Weighted cluster bounds for the spinless t–V model on the checkerboard lattice at n = 1/3

Spinless fermions move on an infinite two-dimensional lattice with sites A and B in each cell. Each cell's bonds, with the far end's cell offset in brackets, are of two types:
  α (sides): A–B, A–B(1,0), B–A(0,1), A–B(1,−1)
  β (diagonals): A–A(1,0), B–B(0,1)
Each site has six bonds.

  H = Σ_bonds [−t T_ij + V n_i n_j],

with T_ij = c†_i c_j + h.c. and n_i = c†_i c_i. Here t = 1 and V = −1. There are n = 1/3 fermions per site, or 2/3 per cell, and e is the ground-state energy per site. How well do clusters of 2 to 14 sites bound e from below?

Bounds are rounded outwards (lower ones down, upper ones up), and a tiny safety margin can shift even round values. Unless stated otherwise, gaps and percentages come from the printed numbers.

Single bonds. Sharing each site's terms equally among its bonds writes H − μ Σ n_i, with μ = −6, as a sum of two-site operators h.
  α, 4 per cell: h = −T_12 − n_1 n_2 + (n_1 + n_2). With N = 0 to 2 fermions the lowest levels are 0, 0 and 1.
  β, 2 per cell: the same h as α.
A cell has ⟨Σ n_i⟩ = 2/3, so e ≥ [4 × (0) + 2 × (0) − 6 × 2/3]/2 = −2.0000.

Upper bounds come from trial states. Uncorrelated sites, filled at random, have energy −1/3. A Hartree–Fock state with about equal densities on all sites gives e ≤ −1.2840. Separate strips holding 13/15 of the bonds, in matrix-product states of bond dimension 50, give e ≤ −1.2154. A gap is the distance from a lower bound to −1.2840, relative to the energy −1/3 + 1.2840 ≈ 0.9507 gained over the uncorrelated sites.

Anderson's clusters. Averaging a ground state over the lattice's symmetries keeps its energy and gives equivalent terms equal means. All sites are equivalent. So if a cluster operator h has the same total coefficient, for each type of term, as one cell of H − μ Σ n_i, then 2e − (2/3)μ = ⟨h⟩, which is at least the lowest level λ of h over all sectors of particle number. Each bound has its own best μ, and a cluster's means refer to a mixture of the lowest states of h with the right density. The table gives the lower bound on e when each total is shared equally, and when the shares are optimized. Sites are named by position, so B10 is site B of cell (1,0).
row | sites | shape | bonds | largest sector | equal weights | optimized | gap | seconds
(a) | A01 B10 A11 | triangle | 2α 1β | 3 | −2.0001 | −2.0001 | 75% | <0.1
(b) | A01 B10 A11 B11 | complete graph | 4α 2β | 6 | −1.6667 | −1.6667 | 40% | <0.1
(c) | A01 B01 B10 A11 B11 | four triangles, one dangling site | 5α 2β | 10 | −1.6450 | −1.5573 | 29% | 0.1
(d) | A01 B01 A02 B10 A11 B11 | four triangles, 4-ring | 7α 2β | 20 | −1.5507 | −1.5002 | 23% | 0.1
(e) | A01 A02 B10 A11 B11 A12 | five triangles | 6α 3β | 20 | −1.6667 | −1.5101 | 24% | 0.1
(f) | A01 A02 B10 A11 B11 A12 B12 | eight triangles | 8α 4β | 35 | −1.6001 | −1.4362 | 16% | 0.1
(g) | A01 B01 A02 B10 A11 B11 A12 B12 | eight triangles, 4-ring | 10α 4β | 70 | −1.5366 | −1.4066 | 13% | 0.1
(h) | A01 B01 A02 B10 A11 B11 A12 B12 B21 | eight triangles, two 4-rings | 12α 4β | 126 | −1.5000 | −1.3980 | 12% | 0.2
(i) | A01 B01 A02 B02 B10 A11 B11 A12 B12 | nine triangles, 4-ring | 11α 5β | 126 | −1.5823 | −1.4038 | 13% | 0.5
(j) | A01 A02 B10 A11 B11 A12 B12 B20 A21 B21 | twelve triangles, 4-ring | 13α 6β | 252 | −1.5451 | −1.3938 | 12% | 0.5
(k) | A01 A02 B10 A11 B11 A12 B12 B20 A21 B21 A22 B22 | 16 triangles, 4-ring | 16α 8β | 924 | −1.5240 | −1.3809 | 10% | 0.7
(l) | A01 B01 A02 B02 A03 B10 A11 B11 A12 B12 A13 B13 B21 B22 | 14 triangles, four 4-rings | 20α 8β | 3432 | −1.4912 | −1.3769 | 9.8% | 4
(m) | A01 B01 A02 B02 B10 A11 B11 A12 B12 B20 A21 B21 A22 B22 | 17 triangles, two 4-rings | 19α 9β | 3432 | −1.5089 | −1.3752 | 9.6% | 31
With equal weights (e), (f), (i), (j), (k) and (m) each lose to some smaller cluster. Optimized, (f) with 7 sites beats every equal-weight row.

Number the sites as listed, from 1. Row (c) has bonds α 12 13 15 34 45, β 14 35. Its optimized weights, at μ = −2.16, round to
  h = −1.17 T_12 − 1.93(T_13 + T_15)/2 − 0.9(T_34 + T_45)/2 − 1.46 T_14 − 0.54 T_35 − 1.68 n_1 n_2 − 2.2(n_1 n_3 + n_1 n_5)/2 − 0.12(n_3 n_4 + n_4 n_5)/2 − 1.99 n_1 n_4 − 0.01 n_3 n_5 + 2.51 n_1 + 0.78 n_2 + 0.47(n_3 + n_5)/2 + 0.56 n_4.
With 0, 1, 2, … fermions the lowest levels are about 0.00, −1.673, −1.672, −1.678, −1.685, −1.680. The proved minimum gives e ≥ [−1.6853 − 2.16 × 2/3]/2 ≥ −1.5627. A separate certificate, not shown, has less rounded coefficients, and its own minimum over all particle numbers gives −1.5573.

Row (d) has bonds α 12 14 16 23 36 45 56, β 15 46. Its optimized weights, at μ = −2.68, round to
  h = −1.46(T_12 + T_36)/2 − 1.25(T_14 + T_56)/2 − 0.78 T_16 − 0.17 T_23 − 0.34 T_45 − 2(T_15 + T_46)/2 − 1.52(n_1 n_2 + n_3 n_6)/2 − 1.07(n_1 n_4 + n_5 n_6)/2 − 1.19 n_1 n_6 + 0.3 n_2 n_3 − 0.52 n_4 n_5 − 2(n_1 n_5 + n_4 n_6)/2 + 3.09(n_1 + n_6)/2 + 0.7(n_2 + n_3)/2 + 1.57(n_4 + n_5)/2.
The levels are about 0.00, −1.212, −1.216, −1.215, −1.214, −1.06, −0.64. The proved minimum gives e ≥ [−1.2162 − 2.68 × 2/3]/2 ≥ −1.5015. A separate certificate with less rounded coefficients gives −1.5002.

Row (h) has bonds α 12 14 16 23 36 38 45 56 59 67 78 79, β 15 37 46 68. In its certificate, at μ = −2.94, h is the sum over rows of the coefficient times the average of the operators.
operators | equal share | mean at equal shares (uncertified) | optimized coefficient, rounded
T_ij on α bonds, total −4:
  T_12, T_23, T_59, T_79 | 1/3 | 0.36 | −0.5
  T_14, T_38, T_45, T_78 | 1/3 | 0.42 | −0.35
  T_16, T_36, T_56, T_67 | 1/3 | 0.27 | −3.15
T_ij on β bonds, total −2:
  T_15, T_37 | 1/2 | 0.52 | −0.32
  T_46, T_68 | 1/2 | 0.50 | −1.68
n_i n_j on α bonds, total −4:
  n_1 n_2, n_2 n_3, n_5 n_9, n_7 n_9 | 1/3 | 0.06 | −0.19
  n_1 n_4, n_3 n_8, n_4 n_5, n_7 n_8 | 1/3 | 0.07 | −0.23
  n_1 n_6, n_3 n_6, n_5 n_6, n_6 n_7 | 1/3 | 0.17 | −3.58
n_i n_j on β bonds, total −2:
  n_1 n_5, n_3 n_7 | 1/2 | 0.11 | −0.12
  n_4 n_6, n_6 n_8 | 1/2 | 0.07 | −1.88
n_i, total 5.88:
  n_1, n_3, n_5, n_7 | 4/9 | 0.39 | 1.9
  n_2, n_9 | 2/9 | 0.22 | 0.27
  n_4, n_8 | 2/9 | 0.28 | 0.83
  n_6 | 1/9 | 0.46 | 2.88
The levels are about 0.00, −0.836, −0.835, −0.836, −0.836, −0.829, −0.840, −0.77, −0.61, −0.12. The proved minimum gives e ≥ [−0.8399 − 2.94 × 2/3]/2 ≥ −1.4000. A separate certificate with less rounded coefficients gives −1.3980. Equal weights let ⟨n_6⟩ exceed ⟨n_2⟩ by 0.24, and the optimum brings both to about 0.33.

Reweighting (h) gains 0.1020, or 47% of its gap at equal weights. By the unrounded bounds of separate runs, reweighting only n_i gives 31% of that gain, only n_i n_j gives 29% and only T_ij gives 20%. Reweighting all but n_i gives 55%, all but n_i n_j gives 80% and all but T_ij gives 47%.

The gap 0.1140 of (h) splits among the terms of H by the difference of their uncertified means:
term | coefficient per site | mean in the bound | in the best trial state | part of the gap
T_ij on α bonds | −2 | 0.3600 | 0.3293 | 0.061
T_ij on β bonds | −1 | 0.3968 | 0.3830 | 0.014
n_i n_j on α bonds | −2 | 0.0959 | 0.0840 | 0.024
n_i n_j on β bonds | −1 | 0.0894 | 0.0745 | 0.015

Result: −1.3752 ≤ e ≤ −1.2840, a gap of 9.6%. The lower bound comes from row (m), by a separate certificate that is not shown.